A quantum dot of 23 unit cubes in three layers

Layer 1:
· · · · ·
· · A B ·
· · C D ·
E F G H ·

Layer 2:
· I · · ·
J K L M ·
N O P Q ·
R S T U V

Layer 3:
· · · · ·
· · · · ·
· · · · ·
· · W · ·

Layers are stacked along z, with x to the right and y up the page. Bound the lowest eigenvalue λ of the continuum −∇² in the union of A to W, with ψ = 0 on its surface. Is the seven-point finite-difference eigenvalue a bound here?

Bounds are rounded outwards (lower ones down, upper ones up). Gaps come from the printed bounds.

Enlarging the dot lowers λ, so the enclosing 5×4×3 box gives λ ≥ π²(1/25 + 1/16 + 1/9) ≥ 2.108. The ball of the same volume 23, with a radius just under 1.7642, lies lower too (Faber–Krahn), so λ ≥ π²/1.7642² ≥ 3.171. Along a wall-to-wall chord of length ℓ, the kinetic energy is at least π²/ℓ² per unit probability. Summed over the axis-parallel chords through a point, 1/ℓ² is 1/25 + 1/9 + 1/9 = 59/225 in T; 1/16 + 1/9 + 1/9 = 41/144 in G; 1/25 + 1/16 + 1/4 = 141/400 in S; 1/25 + 1/9 + 1/4 = 361/900 in R and U; 1/16 + 1/9 + 1/4 = 61/144 in H, L, M, P and Q; 1/9 + 1/4 + 1/4 = 11/18 in A, B, C and D; and no less in E, F, I, J, K, N, O, V and W. So λ ≥ 59π²/225 ≥ 2.588.

A plane section, which costs at least its own lowest level (certified separately), can replace two of the chords. Each cube then pays for its section and for the chord normal to it.

normal | sections and their lower bounds | a cheapest cube | λ ≥
x | ACGLPTW 3.47; BDHMQU 3.56; FIKOS 9.31; EJNR 9.35; V 19.73 | T: 3.47 + π²/25 | 3.86
y | EFGHRSTUVW 2.85; ABJKLM, CDNOPQ 4.69; I 19.73 | S: 2.85 + π²/16 | 3.46
z | IJKLMNOPQRSTUV 1.64; ABCDEFGH 3.47; W 19.73 | T: 1.64 + π²/9 | 2.73

The inscribed 2×3×2 box ABCDGHLMPQTU gives λ ≤ 11π²/18 ≤ 6.032. A better trial state mixes the normalized ground states of three boxes, each extended by zero: u₁ on ABCDGHLMPQTU (2×3×2, level 6.032), u₂ on JKLMNOPQRSTU (4×3×1, level 11.59) and u₃ on EFGHRSTU (4×1×2, level 12.96). Where they overlap, (∫uᵢuⱼ, ∫∇uᵢ·∇uⱼ) is (0.360, 1.51) for u₁u₂; (0.214, 0.899) for u₁u₃ and u₂u₃. These are rounded to the safe side, and ψ = 20u₁ + 3u₂ + u₃ has ∫ψ² ≥ 463.044 and ∫|∇ψ|² ≤ 2752.624, so λ ≤ 5.945.

Hersch's method gives each shared face its own number p, and adds p∫ψ² over that face to the energy on one side and −p∫ψ² on the other, which changes nothing in total. Each cube then separates into intervals with these Robin coefficients at their ends (∞ at walls), and λ is at least the lowest cube's level. The table gives each interval's two coefficients and its ground state, with rounded constants and coordinates measured within the cube, and adds up the exact levels, each rounded down.

cube | x ends: ground state | y | z | level ≥
A | (∞, 0.2): sin(1.69x) | (−0.7, ∞): sin(0.921(1−y)) | (∞, −0.3): sin(1.35z) | 2.85 + 0.84 + 1.82 = 5.51
B | (−0.2, ∞): sin(1.43(1−x)) | (−0.7, ∞): sin(0.921(1−y)) | (∞, 0.1): sin(1.63z) | 2.05 + 0.84 + 2.66 = 5.55
C | (∞, 0.3): sin(1.74x) | (0.2, 0.7): cos(0.889y − 0.22) | (∞, −0.4): sin(1.26z) | 3.03 + 0.78 + 1.59 = 5.40
D | (−0.3, ∞): sin(1.35(1−x)) | (0.5, 0.7): cos(1.04y − 0.45) | (∞, 0): sin(πz/2) | 1.82 + 1.08 + 2.46 = 5.36
E | (∞, −1.7): sinh(1.55x) | (∞, ∞): sin(πy) | (∞, −1.6): sinh(1.43z) | −2.42 + 9.86 − 2.04 = 5.40
F | (1.7, −2): cosh(2.01x + 1.2) | (∞, ∞): sin(πy) | (∞, −1.1): sinh(0.553z) | −4.03 + 9.86 − 0.31 = 5.52
G | (2, 0.1): sin(1.14x + 0.52) | (∞, −0.2): sin(1.43y) | (∞, −0.2): sin(1.43z) | 1.29 + 2.05 + 2.05 = 5.39
H | (−0.1, ∞): sin(1.50(1−x)) | (∞, −0.5): sin(1.17y) | (∞, −0.3): sin(1.35z) | 2.26 + 1.35 + 1.82 = 5.43
I | (∞, ∞): sin(πx) | (−3.7, ∞): sinh(3.70(1−y)) | (∞, ∞): sin(πz) | 9.86 − 13.66 + 9.86 = 6.06
J | (∞, −2.4): sinh(2.36x) | (−0.6, ∞): sin(1.05(1−y)) | (∞, ∞): sin(πz) | −5.56 + 1.10 + 9.86 = 5.40
K | (2.4, −2.1): sinh(2.10x + 1.3) | (−0.7, 3.7): sin(0.451(1−y) + 0.12) | (∞, ∞): sin(πz) | −4.40 + 0.20 + 9.86 = 5.66
L | (2.1, 0.1): sin(1.15x + 0.50) | (−0.6, ∞): sin(1.05(1−y)) | (0.3, ∞): sin(1.74(1−z)) | 1.33 + 1.10 + 3.03 = 5.46
M | (−0.1, ∞): sin(1.50(1−x)) | (−0.7, ∞): sin(0.921(1−y)) | (−0.1, ∞): sin(1.50(1−z)) | 2.26 + 0.84 + 2.26 = 5.36
N | (∞, −1.9): sinh(1.80x) | (−1, 0.6): cosh(1.07(1−y) + 0.64) | (∞, ∞): sin(πz) | −3.24 − 1.15 + 9.86 = 5.47
O | (1.9, −2.1): cosh(2.10x + 1.5) | (−0.4, 0.7): sin(0.135(1−y) + 0.19) | (∞, ∞): sin(πz) | −4.43 + 0.01 + 9.86 = 5.44
P | (2.1, 0.2): sin(1.21x + 0.52) | (0.2, 0.6): cos(0.848y − 0.23) | (0.4, ∞): sin(1.79(1−z)) | 1.46 + 0.71 + 3.20 = 5.37
Q | (−0.2, ∞): sin(1.43(1−x)) | (0.3, 0.7): cos(0.945y − 0.31) | (0, ∞): cos(πz/2) | 2.05 + 0.89 + 2.46 = 5.40
R | (∞, −1.9): sinh(1.80x) | (∞, 1): sin(2.03y) | (1.6, ∞): sin(2.20(1−z)) | −3.24 + 4.11 + 4.83 = 5.70
S | (1.9, −1.4): sinh(1.37x + 0.91) | (∞, 0.4): sin(1.79y) | (1.1, ∞): sin(2.06(1−z)) | −1.89 + 3.20 + 4.24 = 5.55
T | (1.4, 0.5): cos(1.23x − 0.85) | (∞, −0.2): sin(1.43y) | (0.2, 3.7): sin(1.36(1−z) + 0.35) | 1.52 + 2.05 + 1.85 = 5.42
U | (−0.5, 3.7): sin(0.799(1−x) + 0.21) | (∞, −0.3): sin(1.35y) | (0.3, ∞): sin(1.74(1−z)) | 0.63 + 1.82 + 3.03 = 5.48
V | (−3.7, ∞): sinh(3.70(1−x)) | (∞, ∞): sin(πy) | (∞, ∞): sin(πz) | −13.66 + 9.86 + 9.86 = 6.06
W | (∞, ∞): sin(πx) | (∞, ∞): sin(πy) | (−3.7, ∞): sinh(3.70(1−z)) | 9.86 + 9.86 − 13.66 = 6.06

Hence λ ≥ 5.36, set by D and M, which beats the planes' 3.86. Subdividing tightens this. Each row below uses the optimal p on its grid for the lower bound, and Rayleigh–Ritz with piecewise triquadratic functions for the upper one. Graded parts grow as 1:3:5 from both ends.

parts per side | numbers p | functions | lower | upper | gap/upper | time
1 | 37 | 79 | 5.43 | 5.75 | 5.6% | 20 ms
2 equal | 424 | 1007 | 5.51 | 5.68 | 3.0% | 90 ms
4 equal | 3904 | 9823 | 5.580 | 5.660 | 1.4% | 1.2 s
4 graded | 3904 | 9823 | 5.601 | 5.655 | 0.95% | 1.1 s
6 graded | 13752 | 35279 | 5.624 | 5.651 | 0.48% | 12 s

On a box, the seven-point Laplacian always underestimates λ. On this region it gives, in floating point:

spacing | inner points | eigenvalue | verdict
1/2 | 79 | 5.588 | too low
1/3 | 368 | 5.664 | too high
1/4 | 1007 | 5.678 | too high
1/6 | 3887 | 5.677 | too high
1/8 | 9823 | 5.673 | too high

It errs on both sides, so it is no bound of either kind.